Slowest relaxation of exchange of quanta between equally spaced levels

N particles react by
A + C ⇌ 2B, k = 2 forward, 3 back
A + D ⇌ B + C, k = 4 forward, 3 back
B + D ⇌ 2C, k = 6 forward, 3 back
at rates k·nn′/N, or k·n(n − 1)/N for like reactants. Bound the master equation's least nonzero decay rate Δ, over all compositions, as N → ∞.

All bounds are rounded outwards (lower ones down, upper ones up).

Write dp/dt = −Hp/N. Detailed balance holds at A:B:C:D = 3:2:2:1, so H is similar to a sum of positive terms hᵢⱼ, one for each pair of particles. It conserves n(B) + 2n(C) + 3n(D). Two particles: H = [[2,−6], [−2,6]] on AC,BB; H = [[4,−3], [−4,3]] on AD,BC; H = [[6,−6], [−6,6]] on BD,CC; and H = 0 on any other pair. So a pair term has norm 12.

Upper bounds. The fractions obey a′ = −2ac − 4ad + 3b² + 3bc, b′ = 4ac + 4ad − 6b² − 3bc − 6bd + 3c², c′ = −2ac + 4ad + 3b² − 3bc + 12bd − 6c², d′ = −4ad + 3bc − 6bd + 3c². Near an equilibrium, linear observables are eigenfunctions up to an error of order 1/√N, so each nonzero eigenvalue x of the linearized dynamics is at least Δ. Among the species present, its matrix is minus the Jacobian. For absent species it is instead minus the rate matrix of one such particle in that background, which counts as lost when a reaction leaves two of them. A search for equilibria with low x gave these examples. By composition A:B:C:D,
1:0:0:0 has [[0,0,0,0], [0,0,0,0], [0,0,2,0], [0,0,0,4]], x²(x − 2)(x − 4) = 0, so Δ ≤ 2.
0:0:0:1 has [[4,0,0,0], [0,6,0,0], [0,0,0,0], [0,0,0,0]], x²(x − 4)(x − 6) = 0, so Δ ≤ 4.
648:72:12:1 has [[28,−468,1080,2592], [−52,906,−2448,−2160], [20,−408,1656,−3456], [4,−30,−288,3024]]/733, x²(537289x² − 4115062x + 7289016) = 0, so Δ ≤ 2.782.
3:2:2:1 has [[4,−9,0,6], [−6,18,−9,0], [0,−9,18,−18], [2,0,−9,12]]/4, x²(16x² − 208x + 639) = 0, so Δ ≤ (26 − √37)/4 ≤ 4.980.
3:4:8:8 has [[48,−48,−6,12], [−64,120,−48,12], [−16,−96,114,−60], [32,24,−60,36]]/23, x²(529x² − 7314x + 23016) = 0, so Δ ≤ 4.844.

Lower bounds. H² sums products of pair terms that coincide (≥ 0), share one particle (T) or are disjoint (R ≥ 0). If T + tR ≥ κH for n particles and some fixed t, averaging over the n-subsets of N particles gives T + tR(n − 3)/(N − 3) ≥ κH(N − 2)/(n − 2). For large N the left side is at most H², so Δ ≥ κ/(n − 2). For n = 3, κ is the least generalized eigenvalue away from the zero mode. On the classes of connected states on which H acts:
AAC,ABB: H = [[4,−6], [−4,6]], T = [[8,−12], [−8,12]], κ = 2
AAD,ABC,BBB: H = [[8,−3,0], [−8,5,−18], [0,−2,18]], T = [[32,−18,54], [−48,48,−270], [16,−30,216]], κ² − 16κ + 42 = 0, κ = 8 − √22
ABD,ACC,BBC: H = [[10,−6,−6], [−6,10,−6], [−4,−4,12]], T = [[60,−24,−54], [−24,56,−48], [−36,−32,102]], 8κ² − 109κ + 348 = 0, κ = (109 − √745)/16
ACD,BBD,BCC: H = [[6,−6,−6], [−2,18,−6], [−4,−12,12]], T = [[28,−24,−30], [−8,216,−96], [−20,−192,126]], 4κ² − 71κ + 244 = 0, κ = (71 − √1137)/8
ADD,BCD,CCC: H = [[8,−3,0], [−8,9,−18], [0,−6,18]], T = [[32,−30,54], [−80,120,−270], [48,−90,216]], κ² − 16κ + 30 = 0, κ = 8 − √34
BDD,CCD: H = [[12,−6], [−12,6]], T = [[72,−36], [−72,36]], κ = 6
So Δ ≥ 2.

Lower bounds on Δ as n grows. Knabe's version uses only the n-particle gap ε and the pair term's norm, and the other columns are κ/(n − 2):
n | largest matrix | gap ε of H ≥ | Knabe (ε − 12)/(n − 2) | t = 0 | t = 1 | t = 100 | seconds
3 | 3 | 9.737 | none | 2 | 2 | 2 | 0.05
4 | 5 | 12 | none | 2 | 2 | 2 | 0.07
5 | 6 | 14 | 2/3 | 2 | 2 | 2 | 0.09
7 | 10 | 18 | 6/5 | 2 | 2 | 2 | 0.1
10 | 18 | 24 | 3/2 | 2 | 2 | 2 | 0.3
15 | 36 | 34 | 22/13 | 2 | 2 | 2 | 0.7
25 | 91 | 54 | 42/23 | 2 | 2 | 2 | 7

So Δ = 2 exactly. A worst state (uncertified) at n = 25, t = 100 has mean composition 95:1:4:≈0%, against 100:0:0:0% for the best equilibrium above.